Ising three-leg ladder, with J₁, J₂, J₃, J₄, J₅ and h

Each cell of an infinite three-leg ladder has spins a, b and c, each ±1. A prime marks a spin of the previous cell. The energy is the sum over cells of w = J₁(ab + bc) + J₂(aa′ + cc′) + J₃bb′ + J₄(ab′ + bc′) + J₅(ba′ + cb′) − h(a + b + c). Bound the least energy per cell, E₀, over all sequences, for (J₁, J₂, J₃, J₄, J₅, h) = (1, −1, −1, 2, −2, 1), (3, 9, 5, −1, −1, 4) and (1, 1, 1, −2, 2, 3).

A sequence is a walk v → v′ on 8 states, the last cell, and w(x) is the cost of appending x. For any function u, u(v′) − u(v) telescopes, so E₀ ≥ min [w + u(v′) − u(v)] over all steps. Any cycle's mean cost is an upper bound, and the best u reaches the minimum mean cycle.

For (1, −1, −1, 2, −2, 1), no step is cheaper than appending ++− to +−−, so E₀ ≥ −2 + 1 − 4 − 4 − 1 = −10. Let fₖ(v) = min [w + fₖ₋₁(v′)], with f₀ = 0, be the least cost of k steps from v.

v | w(+++) | w(++−) | w(+−+) | w(+−−) | w(−++) | w(−+−) | w(−−+) | w(−−−) | f₁ | f₂ | f₃ | f₄
+++ | −4 | 2 | −4 | 6 | −6 | 0 | −2 | 8 | −6 | −14 | −22 | −30
++− | −6 | −4 | 2 | 8 | −8 | −6 | 4 | 10 | −8 | −16 | −24 | −32
+−+ | −2 | −4 | −6 | −4 | 4 | 2 | 4 | 6 | −6 | −14 | −22 | −30
+−− | −4 | −10 | 0 | −2 | 2 | −4 | 10 | 8 | −10 | −18 | −26 | −34
−++ | 2 | 8 | −6 | 4 | −4 | 2 | −8 | 2 | −8 | −16 | −24 | −32
−+− | 0 | 2 | 0 | 6 | −6 | −4 | −2 | 4 | −6 | −14 | −22 | −30
−−+ | 4 | 2 | −8 | −6 | 6 | 4 | −2 | 0 | −8 | −16 | −24 | −32
−−− | 2 | −4 | −2 | −4 | 4 | −2 | 4 | 2 | −4 | −14 | −22 | −30

Cutting the walk into free pieces of k steps gives E₀ ≥ min fₖ/k = −10, −9, −26/3, −17/2. Karp's algorithm finds the cycle (++− −++ −−+ +−−), which gives E₀ ≤ −8, leaving gaps of 13%, 6.3%, 4.2%, 3.1%. Gaps are relative to the full range of the energy per cell, from the minimum to the maximum mean cycle, 16. Take u = min [fₖ + 8k] over k = 0 to 4. Then no excess Δ = w + u(v′) − u(v) + 8 is negative:

v | u | Δ(+++) | Δ(++−) | Δ(+−+) | Δ(+−−) | Δ(−++) | Δ(−+−) | Δ(−−+) | Δ(−−−)
+++ | 0 | 4 | 10 | 4 | 12 | 2 | 8 | 6 | 16
++− | 0 | 2 | 4 | 10 | 14 | 0 | 2 | 12 | 18
+−+ | 0 | 6 | 4 | 2 | 2 | 12 | 10 | 12 | 14
+−− | −2 | 6 | 0 | 10 | 6 | 12 | 6 | 20 | 18
−++ | 0 | 10 | 16 | 2 | 10 | 4 | 10 | 0 | 10
−+− | 0 | 8 | 10 | 8 | 12 | 2 | 4 | 6 | 12
−−+ | 0 | 12 | 10 | 0 | 0 | 14 | 12 | 6 | 8
−−− | 0 | 10 | 4 | 6 | 2 | 12 | 6 | 12 | 10

Δ vanishes along +−− → ++− → −++ → −−+ → +−−, which repeats (++− −++ −−+ +−−), so E₀ = 2J₅ − 2J₄ = −8. No other cycle ties. A cheapest fault, …(++− −++ −−+ +−−) ++− −++ −−+ +−+ +−− (++− −++ −−+ +−−)…, pays 2 on +−+ → +−−. Now vary J₂ alone. As E₀ is concave, certificates at the crossings and limits (not shown) prove the whole table.

a ground state | E₀ | range
(+−+) | 2J₂ − 4 | J₂ ≤ −2
(++− −++ −−+ +−−) | −8 | −2 ≤ J₂ ≤ 2
(++− −++ +−+) | (−20 − 2J₂)/3 | 2 ≤ J₂ ≤ 7/2
(+++ −+−) | −2 − 2J₂ | J₂ ≥ 7/2

For (3, 9, 5, −1, −1, 4), no step is cheaper than appending +−+ to −+−, so E₀ ≥ −6 − 18 − 5 − 2 − 2 − 4 = −37.

v | w(+++) | w(++−) | w(+−+) | w(+−−) | w(−++) | w(−+−) | w(−−+) | w(−−−) | f₁ | f₂ | f₃ | f₄
+++ | 13 | −1 | 3 | 1 | −1 | −15 | 1 | −1 | −15 | −52 | −81 | −118
++− | −3 | 19 | −17 | 17 | −17 | 5 | −19 | 15 | −19 | −46 | −83 | −112
+−+ | 7 | −11 | 17 | 11 | −11 | −29 | 11 | 5 | −29 | −66 | −95 | −132
+−− | −9 | 9 | −3 | 27 | −27 | −9 | −9 | 21 | −27 | −46 | −75 | −112
−++ | −3 | −17 | −17 | −19 | 19 | 5 | 17 | 15 | −19 | −46 | −83 | −112
−+− | −19 | 3 | −37 | −3 | 3 | 25 | −3 | 31 | −37 | −66 | −103 | −132
−−+ | −9 | −27 | −3 | −9 | 9 | −9 | 27 | 21 | −27 | −46 | −75 | −112
−−− | −25 | −7 | −23 | 7 | −7 | 11 | 7 | 37 | −25 | −52 | −89 | −118

So E₀ ≥ min fₖ/k = −37, −33, −103/3, −33. Karp's algorithm finds the cycle (+−+ −+−), which gives E₀ ≤ −33, leaving gaps of 5.7%, 0, 1.9%, 0. Gaps are relative to the full range, 70. Take u = min [fₖ + 33k] over k = 0 to 4. Then no excess Δ = w + u(v′) − u(v) + 33 is negative:

v | u | Δ(+++) | Δ(++−) | Δ(+−+) | Δ(+−−) | Δ(−++) | Δ(−+−) | Δ(−−+) | Δ(−−−)
+++ | 0 | 46 | 32 | 36 | 34 | 32 | 14 | 34 | 32
++− | 0 | 30 | 52 | 16 | 50 | 16 | 34 | 14 | 48
+−+ | 0 | 40 | 22 | 50 | 44 | 22 | 0 | 44 | 38
+−− | 0 | 24 | 42 | 30 | 60 | 6 | 20 | 24 | 54
−++ | 0 | 30 | 16 | 16 | 14 | 52 | 34 | 50 | 48
−+− | −4 | 18 | 40 | 0 | 34 | 40 | 58 | 34 | 68
−−+ | 0 | 24 | 6 | 30 | 24 | 42 | 20 | 60 | 54
−−− | 0 | 8 | 26 | 10 | 40 | 26 | 40 | 40 | 70

Δ vanishes along −+− → +−+ → −+−, which repeats (+−+ −+−), so E₀ = 2J₄ + 2J₅ − 2J₁ − 2J₂ − J₃ = −33. No other cycle ties. A cheapest fault, …(+−+ −+−) +++ −+− (+−+ −+−)…, pays 18 on −+− → +++ and 14 on +++ → −+−, or 32 in all. Now vary h ≥ 0 alone.

a ground state | E₀ | range
(+−+ −+−) | −33 | 0 ≤ h ≤ 58/3
(+++) | 25 − 3h | h ≥ 58/3

For (1, 1, 1, −2, 2, 3), no step is cheaper than appending ++− to −++, so E₀ ≥ −2 + 1 − 4 − 4 − 3 = −12.

v | w(+++) | w(++−) | w(+−+) | w(+−−) | w(−++) | w(−+−) | w(−−+) | w(−−−) | f₁ | f₂ | f₃ | f₄
+++ | −4 | −6 | −4 | −2 | 2 | 0 | 6 | 8 | −6 | −16 | −24 | −36
++− | −2 | 0 | −10 | −4 | 4 | 6 | 0 | 6 | −10 | −18 | −30 | −40
+−+ | −6 | 0 | −2 | 8 | −8 | −2 | 0 | 10 | −8 | −20 | −30 | −38
+−− | −4 | 6 | −8 | 6 | −6 | 4 | −6 | 8 | −8 | −18 | −28 | −38
−++ | −10 | −12 | −2 | 0 | 0 | −2 | 12 | 14 | −12 | −22 | −30 | −42
−+− | −8 | −6 | −8 | −2 | 2 | 4 | 6 | 12 | −8 | −16 | −28 | −38
−−+ | −12 | −6 | 0 | 10 | −10 | −4 | 6 | 16 | −12 | −22 | −32 | −40
−−− | −10 | 0 | −6 | 8 | −8 | 2 | 0 | 14 | −10 | −20 | −30 | −38

So E₀ ≥ min fₖ/k = −12, −11, −32/3, −21/2. Karp's algorithm finds the cycle (++− +−+ −++), which gives E₀ ≤ −10, leaving gaps of 8.3%, 4.2%, 2.8%, 2.1%. Gaps are relative to the full range, 24. Take u = min [fₖ + 10k] over k = 0 to 4. Then no excess Δ = w + u(v′) − u(v) + 10 is negative:

v | u | Δ(+++) | Δ(++−) | Δ(+−+) | Δ(+−−) | Δ(−++) | Δ(−+−) | Δ(−−+) | Δ(−−−)
+++ | 0 | 6 | 4 | 6 | 8 | 10 | 10 | 14 | 18
++− | 0 | 8 | 10 | 0 | 6 | 12 | 16 | 8 | 16
+−+ | 0 | 4 | 10 | 8 | 18 | 0 | 8 | 8 | 20
+−− | 0 | 6 | 16 | 2 | 16 | 2 | 14 | 2 | 18
−++ | −2 | 2 | 0 | 10 | 12 | 10 | 10 | 22 | 26
−+− | 0 | 2 | 4 | 2 | 8 | 10 | 14 | 14 | 22
−−+ | −2 | 0 | 6 | 12 | 22 | 0 | 8 | 16 | 28
−−− | 0 | 0 | 10 | 4 | 18 | 0 | 12 | 8 | 24

Δ vanishes along −++ → ++− → +−+ → −++, which repeats (++− +−+ −++), so E₀ = (6J₄ − 2J₁ − 2J₂ − J₃ − 2J₅ − 3h)/3 = −10. No other cycle ties. A cheapest fault, …(++− +−+ −++) +++ ++− +−+ −++ (++− +−+ −++)…, pays 2 on −++ → +++ and 4 on +++ → ++−, or 6 in all. Now vary h ≥ 0 alone.

a ground state | E₀ | range
(++− +−− −−+ −++) | −8 | 0 ≤ h ≤ 1
(++− +−+ −++) | −7 − h | 1 ≤ h ≤ 6
(+++) | 5 − 3h | h ≥ 6